Relaxation rate of a birth–death process with division

A count n = 0, 1, 2, … rises by one at rate b(n) = 16 + 6n (inflow + division) and falls by one at rate d(n) = 0.2n(n − 1)(n − 2) + 0.2n(n + 3) (three-body loss + recombination with an excess partner). Bound the generator's gap Δ, with no cut-off on n.

Bounds are rounded outwards (lower ones down, upper ones up), and the constant B in Hardy's inequality is rounded up. Percentages come from the printed bounds.

For any observable f, the differences f(n+1) − f(n) decay under a tridiagonal matrix whose row n is −d(n), a(n) = b(n) + d(n+1), −b(n+1). Constants drop out, so its lowest level is Δ. A positive trial vector with successive ratios v(n) gives Chen's Barta-type bound Δ ≥ inf κ(n), κ = a(n) − d(n)/v(n−1) − b(n+1)v(n).
With v = 1, κ = 0.6n² − 0.2n − 5.2, and runs −5.2, −4.8, −3.2, −0.4, 3.6, 8.8, …. Its least value is at n = 0, and gives no bound.

From π(n+1)/π(n) = b(n)/d(n+1), the equilibrium π runs 0.000021, 0.00041, 0.0045, 0.027, 0.087, 0.17, 0.23, 0.21, 0.15, 0.076, 0.031, 0.010, 0.0028, …, with median 6. Hardy's inequality gives Δ ≥ 1/(4B), where B is the largest product of a tail's probability and the resistance Σ1/(πb) between it and the median. From the unrounded π, the largest on each side are 0.00002065 × 3146 for n ≤ 0 and 0.2669 × 0.1650 for n ≥ 8. So Δ ≥ 1/(4 × 0.065) ≥ 3.84.

To force κ ≥ x, take p(n) = b(n+1)v(n) from the pivots p(n) = a(n) − x − b(n)d(n)/p(n−1):
n | b | d | a | p at x = 12.6, rounded down | at 12.7, up
0 | 16 | 0 | 16.8 | 4.2 | 4.1
1 | 22 | 0.8 | 24 | 7.2 | 7.01
2 | 28 | 2 | 32.8 | 12.4 | 12.2
3 | 34 | 4.8 | 44.4 | 18.6 | 18.4
4 | 40 | 10.4 | 60 | 25 | 24.7
5 | 46 | 20 | 80.8 | 31.4 | 30.9
6 | 52 | 34.8 | 108 | 37.7 | 36.8
7 | 58 | 56 | 142.8 | 44 | 41.9
8 | 64 | 84.8 | 186.4 | 50.4 | 44.2
9 | 70 | 122.4 | 240 | 57.4 | 33.5
10 | 76 | 170 | 304.8 | 67.1 | −93.5
11 | 82 | 228.8 | 382 | 89.7 | –
12 | 88 | 300 | 472.8 | – | –
As p(11) ≥ b(12), continue with v = 1. Then κ(12 + j) − 12.6 ≥ 0.6j² + 14.2j + 66.2 ≥ 0, so Δ ≥ 12.6. The pivot −93.5 shows that a finite block has a level at or below 12.7, so Δ ≤ 12.7.

The same two tests, with x optimized:
pivots kept | tail v | Δ ≥ | Δ ≤ | width over the best upper bound | seconds
2 | 1 | none | 14.9 | – | 0.04
4 | 1 | none | 13.9 | – | 0.04
6 | 1 | 6.12 | 13.43 | 58% | 0.05
9 | 1 | 12.38 | 12.82 | 3.5% | 0.03
11 | 1 | 12.611 | 12.647 | 0.29% | 0.04
13 | 1 | 12.6232 | 12.6249 | 0.013% | 0.04
15 | 1 | 12.6236 | 12.6238 | 0.0016% | 0.04

So 12.6236 ≤ Δ ≤ 12.6238, a width of 0.0016% of the upper bound. Hardy reaches 30% of that bound. The test function n has ⟨b⟩/Var n ≈ 54.9/2.99, about 1.45 times that bound (uncertified).